30 particles with the logarithmic repulsion −ln r in a periodic 2D cell

30 identical classical particles lie in a periodic cell of area 30, which is a 1 : √3 rectangle. They and their images interact by v(r) = −ln r, in a uniform neutralizing background. Enclose e₀, the least value of the energy per particle e.

Bounds, including those on the frustration, are rounded outwards (lower ones down, upper ones up). Gaps come from the printed bounds.

The edges are 4.162, 7.208, and the wave exp(2πik·x) with indices (n₁ n₂) has k² = q/51.962, where q = 3n₁² + n₂². Take Ewald's split v = s + w with s = ½E₁(πr²), and let a hat denote the Fourier transform. Then e = b + ½ Σ s(r) + ½ Σ m ŵ(k). The first sum is over a particle's partners and images, averaged over particles, and the second over k ≠ 0, with m = |Σ exp(2πik·x)|²/900. The constant is b = [−ŝ(0) − w(0)]/2 = −0.680486. Both sums are nonnegative, so e₀ ≥ −0.6805.

A Bravais lattice fits if its reciprocal basis has integer indices with determinant ±30. The best found are:
basis | q | first three r (partners) | ½ Σ s | ½ Σ m ŵ | e, at most
(4 2) (3 −6) | 52, 63 | 1 (2), 1.101 (2), 1.136 (2) | 0.00960 | 0.01192 | −0.65896
(4 −1) (2 7) | 49, 61 | 0.971 (2), 1.083 (2), 1.209 (2) | 0.01054 | 0.01323 | −0.65671
(2 −6) (3 6) | 48, 63 | 0.961 (2), 1.101 (2), 1.201 (2) | 0.01078 | 0.01356 | −0.65614
(1 7) (4 −2) | 52, 52 | 1 (4), 1.387 (2), 1.442 (2) | 0.01114 | 0.01402 | −0.65532
None of 304 numerical descents beats the first.

Following Delsarte and Yudin, move a function g(x) = Σ g_k cos(2πk·x)/30 from the first sum to the second. Both stay nonnegative if g lies below s summed over images and g_k ≥ −ŵ(k), and the bound rises by [g₀ − g(0)]/2. Linear programs find g, and Taylor bounds on boxes prove the inequality. Gaps are relative to the 0.0215 between b and the upper bound. Unused waves have g_k = 0, so their ½ Σ m ŵ is dropped, which is listed for the best trial on the same scale. The relaxed (dual) optimum can give an unused wave an impossible m ≤ −0.002, and the first with k² < 5.5 is named.
q up to | waves | lower bound | gap | dropped | violated | seconds
16 | 32 | −0.6786 | 91% | 55% | m(1 4) = −0.32 | 0.2
31 | 60 | −0.6735 | 68% | 55% | m(0 6) = −0.34 | 0.3
57 | 106 | −0.6698 | 50% | 24% | m(4 5) = −0.13 | 0.7
112 | 212 | −0.66020 | 5.8% | under 0.1% | m(6 3) = −0.23 | 0.6
172 | 320 | −0.65991 | 4.4% | under 0.1% | m(5 10) = −0.13 | 0.8
259 | 478 | −0.65988 | 4.3% | under 0.1% | m(2 16) = −0.0023 | 1.7
So −0.65988 ≤ e₀ ≤ −0.65896.

Some waves of the best certificate, with m averaged over those related by symmetry (uncertified; 0 means zero within the solvers' tolerance):
indices | number | q | k | ŵ | ŵ + g_k | m, relaxed | m, trial
(0 1) | 2 | 1 | 0.139 | 7.78 | 7.78 | 0 | 0
(1 0) | 2 | 3 | 0.240 | 2.30 | 2.29 | 0 | 0
(0 2) | 2 | 4 | 0.277 | 1.62 | 1.61 | 0 | 0
(1 6) | 4 | 39 | 0.866 | 0.0201 | 0.00733 | 0 | 0
(3 4) | 4 | 43 | 0.910 | 0.0143 | 0.00296 | 0 | 0
(2 6) | 4 | 48 | 0.961 | 0.00946 | 0.00086 | 0 | 0
(4 0) | 2 | 48 | 0.961 | 0.00946 | 1.3×10⁻⁵ | 0 | 0
(0 7) | 2 | 49 | 0.971 | 0.00872 | 0 | 0.12 | 0
(4 1) | 4 | 49 | 0.971 | 0.00872 | 0 | 0.036 | 0
(1 7) | 4 | 52 | 1.000 | 0.00686 | 0 | 0.040 | 0
(3 5) | 4 | 52 | 1.000 | 0.00686 | 0 | 0.059 | 0
(4 2) | 4 | 52 | 1.000 | 0.00686 | 0 | 0.031 | 0.50
(4 3) | 4 | 57 | 1.047 | 0.00462 | 0 | 0.25 | 0
(2 7) | 4 | 61 | 1.083 | 0.00339 | 0 | 0.098 | 0
(3 6) | 4 | 63 | 1.101 | 0.00291 | 0 | 0.10 | 0.50
(0 8) | 2 | 64 | 1.110 | 0.00270 | 0 | 0.56 | 0
(4 4) | 4 | 64 | 1.110 | 0.00270 | 0 | 0.50 | 0
(1 8) | 4 | 67 | 1.136 | 0.00215 | 0 | 0.063 | 0.50
(4 5) | 4 | 73 | 1.185 | 0.00137 | 0.00025 | 0 | 0
(5 0) | 2 | 75 | 1.201 | 0.00118 | 0 | 0.018 | 0
(5 10) | 4 | 175 | 1.835 | 1.20×10⁻⁶ | 6.5×10⁻⁵ | 0 | 0.50
Over all waves, and from unrounded values, the trial's ½ Σ (ŵ + g_k) m is 12% of the gap, with 7% from (5 10), and its pairs' s − g is the rest.

The infinite triangular crystal has e = −0.660559. This cell provably frustrates it, by between 0.00067 and 0.0016 per particle.